A lower bound worked in full for singlet phosphinocarbene (H₂PCH) with C–P at 2.4 Å, (4e, 4o)

The model geometry, chosen for the singlet, is planar Cs, with these bond lengths in Å: C–P 1.63; C–H1 1.10; P–H2 1.43; P–H3 1.40. Angles: H2–P–C 136°, H3–P–C 118°, H1–C–P 116°. Dihedral: H2–P–C–H1 0°. From there C–P is set to 2.4 Å, the pieces moving rigidly. H is the Coulomb Hamiltonian of 4 electrons in the 4 natural orbitals of a ¹A′ CASSCF/cc-pVDZ solution, with 10 inner orbitals (9 a′, 1 a″) kept full.

Orbitals (Cs labels; main atomic weights):
1 (a′): σ*(C–P); C 2p 27%, P 3p 25%, C 2s 22%
2 (a″): π(C–P); P 3p 62%, C 2p 37%
3 (a″): π*(C–P); C 2p 61%, P 3p 38%
4 (a′): σ*(C–P); C 2p 69%, P 3s 10%

With E_pq = Σ_σ a†_pσ a_qσ, and leaving out the constant energy of the nuclei and inner orbitals, H = Σ h_pq E_pq + ½ Σ (pq|rs)(E_pq E_rs − δ_qr E_ps). The integrals below, rounded to whole millihartrees (mEh), define this finite model, whose lower bounds say nothing about the continuum. Those not related to them by permutation symmetry are zero.
h₁₁ = −1391, h₂₂ = −1223, h₃₃ = −1182, h₄₄ = −1151, h₁₄ = 22, h₂₃ = −32
(11|11) = 386, (22|22) = 330, (33|33) = 378, (44|44) = 428, (11|22) = 323, (11|33) = 345, (11|44) = 378, (22|33) = 337, (22|44) = 329, (33|44) = 371
(12|12) = 28, (13|13) = 33, (14|14) = 91, (23|23) = 136, (24|24) = 21, (34|34) = 24
(11|14) = −25, (11|23) = 30, (12|24) = 10, (12|34) = −19, (13|24) = −16, (13|34) = 5, (14|22) = 10, (14|23) = −86, (14|33) = −32, (14|44) = −56, (22|23) = −3, (23|33) = 59, (23|44) = 69, (24|34) = −3

Enclose its lowest singlet energy E by a trial state and a certificate short enough to check.

Energy bounds are rounded outwards (lower ones down, upper ones up), and floors on eigenvalues and the certificate's constant are rounded down. Gaps come from the printed energies.

The determinant Φ with occupations |2200⟩ has E₀ = 2h₁₁ + 2h₂₂ + (11|11) + (22|22) + 4(11|22) − 2(12|12) = −3276. These orthogonal functions have its spin:
E₃₂²Φ/2, with coupling to Φ (23|23) = 136, lies −2h₂₂ + 2h₃₃ − (22|22) + (33|33) − 4(11|22) + 4(11|33) + 2(12|12) − 2(13|13) = 208 above it
E₄₁²Φ/2, with coupling to Φ (14|14) = 91, lies −2h₁₁ + 2h₄₄ − (11|11) + (44|44) − 4(11|22) + 4(22|44) + 2(12|12) − 2(24|24) = 560 above it
E₃₂E₄₁Φ, with squared norm 4 and coupling to Φ −2(13|24) + 4(14|23) = −312
E₃₁²E₄₂²Φ/4, with coupling to Φ 0
On Φ and these, H − E₀ has the lower triangle [0; 136, 208; 91, 0, 560; −312, −306, −306, 2344; 0, 91, 136, −312, 852]. The coefficients 1, −0.42, −0.13, 0.06, 0.08 give E ≤ −3276 − 107.0368/1.2141 ≤ −3364.16. Full CI, which is numerically exact, gives E ≤ −3376.207, so the correlation energy E₀ − E is 100.207 mEh.

On 4 electrons, H is a sum over pairs of K = (h + h′)/3 + v, where h and h′ act on the pair's two electrons and v is their repulsion. A singlet has on average 3 singlet and 3 triplet pairs. Each costs at least K's lowest eigenvalue for its spin (the D condition). The normalized pair 11 has 2×(−1391)/3 + 386 = −541.3, and 12 has (−1391 − 1223)/3 + 323 ± 28. Here are K's blocks, as rounded lower triangles, each with a floor on its eigenvalues that was proved by exact elimination.
Singlet 11, 14, 22, 23, 33, 44: [−541.3; −25.0, −378.3; 28.0, 14.1, −485.3; 0, −35.0, −19.3, −328.7; 33.0, 7.1, 136.0, 68.4, −410.0; 91.0, −68.8, 21.0, −4.2, 24.0, −339.3] ≥ −601.0
Singlet 12, 13, 24, 34: [−520.3; 19.3, −479.7; 27.3, −105.0, −441.3; −102.0, −19.7, 55.3, −382.7] ≥ −611.8
Triplet 12, 13, 24, 34: [−576.3; 19.3, −545.7; −7.3, 67.0, −483.3; 70.0, 29.7, 61.3, −430.7] ≥ −621.6
Triplet 14, 23: [−560.3; −3.0, −600.7] ≥ −601.0
So E ≥ −3×611.8 − 3×621.6 = −3700.2, a gap of 323% of the correlation energy.

Holes give the Q condition. The full shell has the Fock elements F₁₁ = −1391 + 386 + 2×323 − 28 + 2×345 − 33 + 2×378 − 91 = 935, F₂₂ = −1223 + 330 + 2×323 − 28 + 2×337 − 136 + 2×329 − 21 = 900, F₃₃ = −1182 + 378 + 2×345 − 33 + 2×337 − 136 + 2×371 − 24 = 1109, F₄₄ = −1151 + 428 + 2×378 − 91 + 2×329 − 21 + 2×371 − 24 = 1297, F₁₄ = −118 and F₂₃ = 225, and the energy tr(h + F) = −706. Its 4 holes have −F for h and the same repulsion, and form 3 singlet and 3 triplet pairs.
Singlet 11, 14, 22, 23, 33, 44: [−237.3; 20.3, −275.0; 28.0, 14.1, −270.0; 0, −35.0, −110.3, −196.7; 33.0, 7.1, 136.0, −22.6, −361.3; 91.0, −23.6, 21.0, −4.2, 24.0, −436.7] ≥ −478.3
Singlet 12, 13, 24, 34: [−260.7; −45.0, −303.3; 59.3, −105.0, −382.3; −102.0, 12.3, −9.0, −407.0] ≥ −469.8
Triplet 12, 13, 24, 34: [−316.7; −45.0, −369.3; −39.3, 67.0, −424.3; 70.0, −2.3, −3.0, −455.0] ≥ −487.1
Triplet 14, 23: [−457.0; −3.0, −468.7] ≥ −469.5
So E ≥ −706 − 3×478.3 − 3×487.1 = −3602.2, a gap of 226%.

Subtracting squares first does better. Let γ_pq = ⟨E_pq⟩ and Γ_pq,rs = Σ_στ ⟨a†_pσ a†_qτ a_sτ a_rσ⟩ = Γ_qp,sr = Γ_rs,pq in a real state, so that ⟨H⟩ = Σ h_pq γ_pq + ½ Σ (pr|qs) Γ_pq,rs. ‖B‖² is ⟨B†B⟩ summed over any spin components, P†_pq = a†_p↑a†_q↓ + a†_q↑a†_p↓ (one term if p = q), and σ_pq = a†_p σ a_q with Pauli's matrices.
s₁ = ‖E₁₄ − 0.9E₂₃ − 0.68E₃₂ + 0.37E₄₁‖² = 0.1369γ₁₁ + 0.4624γ₂₂ + 0.81γ₃₃ + γ₄₄ + 1.1369Γ₁₄,₄₁ + 1.2724Γ₂₃,₃₂ + 0.74Γ₁₁,₄₄ − 2.026Γ₁₂,₄₃ − 2.3032Γ₁₃,₄₂ + 1.224Γ₂₂,₃₃
s₂ = ‖P†₂₂ + 0.39P†₃₃ − 0.38P†₂₃ + 0.23P†₁₁‖² = 1.4938 − 0.0529γ₁₁ − 1.1444γ₂₂ − 0.2965γ₃₃ + 1.0564γ₂₃ + 0.02645Γ₁₁,₁₁ + 0.5Γ₂₂,₂₂ + 0.1444Γ₂₃,₂₃ + 0.1444Γ₂₃,₃₂ + 0.07605Γ₃₃,₃₃ + 0.23Γ₁₁,₂₂ − 0.1748Γ₁₁,₂₃ + 0.0897Γ₁₁,₃₃ − 0.76Γ₂₂,₂₃ + 0.39Γ₂₂,₃₃ − 0.2964Γ₂₃,₃₃
s₃ = ‖P†₁₂ − 0.29P†₃₄ + 0.27P†₂₄‖² = 2.314 − γ₁₁ − 1.0729γ₂₂ − 0.0841γ₃₃ − 0.157γ₄₄ − 0.54γ₁₄ + 0.1566γ₂₃ + Γ₁₂,₁₂ + Γ₁₂,₂₁ + 0.0729Γ₂₄,₂₄ + 0.0729Γ₂₄,₄₂ + 0.0841Γ₃₄,₃₄ + 0.0841Γ₃₄,₄₃ + 0.54Γ₁₂,₂₄ − 0.58Γ₁₂,₃₄ + 0.54Γ₁₂,₄₂ − 0.58Γ₁₂,₄₃ − 0.1566Γ₂₄,₃₄ − 0.1566Γ₂₄,₄₃
s₄ = ‖E₁₃ + 0.38E₄₃ + 0.11E₃₁‖² = 0.0121γ₁₁ + 1.1444γ₃₃ + 1.0121Γ₁₃,₃₁ + 0.1444Γ₃₄,₄₃ + 0.22Γ₁₁,₃₃ + 0.76Γ₁₃,₃₄ + 0.0836Γ₁₄,₃₃
s₅ = ‖E₁₄ + 0.65E₂₂ − 0.41E₁₁ + 0.32E₄₁‖² = 0.2705γ₁₁ + 0.4225γ₂₂ + γ₄₄ − 0.82γ₁₄ + 0.1681Γ₁₁,₁₁ − 0.533Γ₁₂,₁₂ + 1.1024Γ₁₄,₄₁ + 0.4225Γ₂₂,₂₂ − 1.0824Γ₁₁,₁₄ + 0.64Γ₁₁,₄₄ + 1.716Γ₁₂,₄₂
s₆ = ‖σ₁₄ + 0.61σ₄₄ + 0.29σ₂₃ − 0.12σ₄₁‖² = 0.0432γ₁₁ + 0.2523γ₃₃ + 4.1163γ₄₄ − 0.4392γ₁₄ − 2.0288Γ₁₄,₁₄ − 1.0144Γ₁₄,₄₁ − 0.1682Γ₂₃,₂₃ − 0.0841Γ₂₃,₃₂ − 1.1163Γ₄₄,₄₄ + 0.72Γ₁₁,₄₄ + 0.1392Γ₁₂,₃₄ + 0.0696Γ₁₂,₄₃ − 1.16Γ₁₃,₂₄ − 0.58Γ₁₃,₄₂ − 3.2208Γ₁₄,₄₄ − 0.3538Γ₂₄,₃₄ − 0.7076Γ₂₄,₄₃
s₇ = ‖E₁₄ − 0.33E₃₂ − 0.33E₃₃ + 0.19E₄₁‖² = 0.0361γ₁₁ + 0.1089γ₂₂ + 0.1089γ₃₃ + γ₄₄ + 0.2178γ₂₃ + 1.0361Γ₁₄,₄₁ + 0.1089Γ₂₃,₃₂ + 0.1089Γ₃₃,₃₃ + 0.38Γ₁₁,₄₄ − 0.66Γ₁₂,₄₃ − 0.1254Γ₁₃,₄₂ − 0.7854Γ₁₃,₄₃ + 0.2178Γ₂₃,₃₃
s₈ = ‖E₂₄ − 0.95E₃₄ − 0.68E₁₃ − 0.2E₃₁‖² = 0.04γ₁₁ + 0.4624γ₃₃ + 1.9025γ₄₄ + 0.38γ₁₄ + 0.5024Γ₁₃,₃₁ + Γ₂₄,₄₂ + 0.9025Γ₃₄,₄₃ + 0.272Γ₁₁,₃₃ − 0.4Γ₁₂,₃₄ + 0.38Γ₁₃,₃₄ − 1.36Γ₁₄,₃₂ + 1.292Γ₁₄,₃₃ − 1.9Γ₂₄,₄₃
s₉ = ‖σ₃₄ − 0.98σ₂₄ + 0.7σ₁₂‖² = 1.47γ₂₂ + 5.8812γ₄₄ − 0.98Γ₁₂,₁₂ − 0.49Γ₁₂,₂₁ − 1.9208Γ₂₄,₂₄ − 0.9604Γ₂₄,₄₂ − 2Γ₃₄,₃₄ − Γ₃₄,₄₃ + 4.116Γ₁₄,₂₂ − 1.4Γ₁₄,₂₃ − 2.8Γ₁₄,₃₂ + 3.92Γ₂₄,₃₄ + 1.96Γ₂₄,₄₃

In ⟨H⟩ − 61.5s₁ − 97s₂ − 39.5s₃ − 27.7s₄ − 14s₅ − 13s₆ − 30s₇ − 17s₈ − 7.3s₉, these coefficients change:
constant: −1.4938×97 − 2.314×39.5 ≥ −236.31
γ₁₁: −1391 − 0.1369×61.5 + 0.0529×97 + 39.5 − 0.0121×27.7 − 0.2705×14 − 0.0432×13 − 0.0361×30 − 0.04×17 ≈ −1361.23
γ₂₂: −1223 − 0.4624×61.5 + 1.1444×97 + 1.0729×39.5 − 0.4225×14 − 0.1089×30 − 1.47×7.3 ≈ −1117.96
γ₃₃: −1182 − 0.81×61.5 + 0.2965×97 + 0.0841×39.5 − 1.1444×27.7 − 0.2523×13 − 0.1089×30 − 0.4624×17 ≈ −1245.84
γ₄₄: −1151 − 61.5 + 0.157×39.5 − 14 − 4.1163×13 − 30 − 1.9025×17 − 5.8812×7.3 ≈ −1379.09
γ₁₄: 44 + 0.54×39.5 + 0.82×14 + 0.4392×13 − 0.38×17 ≈ 76.06
γ₂₃: −64 − 1.0564×97 − 0.1566×39.5 − 0.2178×30 ≈ −179.19
Γ₁₁,₁₁: 193 − 0.02645×97 − 0.1681×14 ≈ 188.08
Γ₁₂,₁₂: 323 − 39.5 + 0.533×14 + 0.98×7.3 ≈ 298.12
Γ₁₂,₂₁: 28 − 39.5 + 0.49×7.3 ≈ −7.92
Γ₁₃,₃₁: 33 − 1.0121×27.7 − 0.5024×17 ≈ −3.58
Γ₁₄,₁₄: 378 + 2.0288×13 ≈ 404.37
Γ₁₄,₄₁: 91 − 1.1369×61.5 − 1.1024×14 + 1.0144×13 − 1.0361×30 ≈ −12.25
Γ₂₂,₂₂: 165 − 0.5×97 − 0.4225×14 ≈ 110.59
Γ₂₃,₂₃: 337 − 0.1444×97 + 0.1682×13 ≈ 325.18
Γ₂₃,₃₂: 136 − 1.2724×61.5 − 0.1444×97 + 0.0841×13 − 0.1089×30 ≈ 41.57
Γ₂₄,₂₄: 329 − 0.0729×39.5 + 1.9208×7.3 ≈ 340.14
Γ₂₄,₄₂: 21 − 0.0729×39.5 − 17 + 0.9604×7.3 ≈ 8.13
Γ₃₃,₃₃: 189 − 0.07605×97 − 0.1089×30 ≈ 178.36
Γ₃₄,₃₄: 371 − 0.0841×39.5 + 2×7.3 ≈ 382.28
Γ₃₄,₄₃: 24 − 0.0841×39.5 − 0.1444×27.7 − 0.9025×17 + 7.3 ≈ 8.64
Γ₄₄,₄₄: 214 + 1.1163×13 ≈ 228.51
Γ₁₁,₁₄: −50 + 1.0824×14 ≈ −34.85
Γ₁₁,₂₂: 28 − 0.23×97 = 5.69
Γ₁₁,₂₃: 0.1748×97 ≈ 16.96
Γ₁₁,₃₃: 33 − 0.0897×97 − 0.22×27.7 − 0.272×17 ≈ 13.58
Γ₁₁,₄₄: 91 − 0.74×61.5 − 0.64×14 − 0.72×13 − 0.38×30 = 15.77
Γ₁₂,₂₄: 20 − 0.54×39.5 = −1.33
Γ₁₂,₃₄: −32 + 0.58×39.5 − 0.1392×13 + 0.4×17 ≈ −4.1
Γ₁₂,₄₂: 20 − 0.54×39.5 − 1.716×14 ≈ −25.35
Γ₁₂,₄₃: −172 + 2.026×61.5 + 0.58×39.5 − 0.0696×13 + 0.66×30 ≈ −5.6
Γ₁₃,₂₄: −38 + 1.16×13 = −22.92
Γ₁₃,₃₄: 10 − 0.76×27.7 − 0.38×17 ≈ −17.51
Γ₁₃,₄₂: −172 + 2.3032×61.5 + 0.58×13 + 0.1254×30 ≈ −19.05
Γ₁₃,₄₃: −64 + 0.7854×30 ≈ −40.44
Γ₁₄,₂₂: 20 − 4.116×7.3 ≈ −10.05
Γ₁₄,₂₃: −38 + 1.4×7.3 = −27.78
Γ₁₄,₃₂: −32 + 1.36×17 + 2.8×7.3 = 11.56
Γ₁₄,₃₃: 10 − 0.0836×27.7 − 1.292×17 ≈ −14.28
Γ₁₄,₄₄: −112 + 3.2208×13 ≈ −70.13
Γ₂₂,₂₃: −6 + 0.76×97 = 67.72
Γ₂₂,₃₃: 136 − 1.224×61.5 − 0.39×97 ≈ 22.89
Γ₂₃,₃₃: 118 + 0.2964×97 − 0.2178×30 ≈ 140.22
Γ₂₄,₃₄: 138 + 0.1566×39.5 + 0.3538×13 − 3.92×7.3 ≈ 120.17
Γ₂₄,₄₃: −6 + 0.1566×39.5 + 0.7076×13 + 1.9×17 − 1.96×7.3 ≈ 27.38
Sharing each, unrounded, among its equal moments gives new integrals, and a new K.
Singlet 11, 14, 22, 23, 33, 44: [−531.33; −6.71, −521.31; 5.69, −7.10, −524.14; 11.99, −8.11, 5.65, −421.19; 13.58, −10.10, 22.89, 56.91, −473.85; 15.77, −31.66, 21.00, −4.24, 24.00, −462.37] ≥ −537.20
Singlet 12, 13, 24, 34: [−536.21; 0.13, −527.60; −0.67, −20.99, −484.08; −4.85, −16.30, 43.91, −484.06] ≥ −537.32
Triplet 12, 13, 24, 34: [−520.36; 0.13, −520.45; −0.66, −1.93, −500.34; 0.75, −1.21, 16.53, −501.33] ≥ −520.68
Triplet 14, 23: [−496.82; −19.67, −504.32] ≥ −520.60
So E ≥ −236.31 − 3×537.32 − 3×520.68 = −3410.31, a gap of 34%, and with the short trial state −3410.31 ≤ E ≤ −3364.16.

What each square buys, with the weights optimized afresh each time:
square | E ≥ with those up to it | E ≥ with all but it
s₁ | −3524.8 | −3600
s₂ | −3497.6 | −3507.6
s₃ | −3472.2 | −3471.1
s₄ | −3450.3 | −3447.6
s₅ | −3431.3 | −3437.7
s₆ | −3428.7 | −3430.8
s₇ | −3425.0 | −3422.5
s₈ | −3420.6 | −3424.8
s₉ | −3408.5 | −3420.6

A semidefinite program over all squares of aa, a†a† and a†a (DQG) certifies −3380.95 (a gap of 4.7%, in 0.05 s). Adding T1 and T2′, the sums of two squares of cubic operators whose three-electron terms cancel, gives −3376.492 (a gap of 0.28%, in 0.2 s).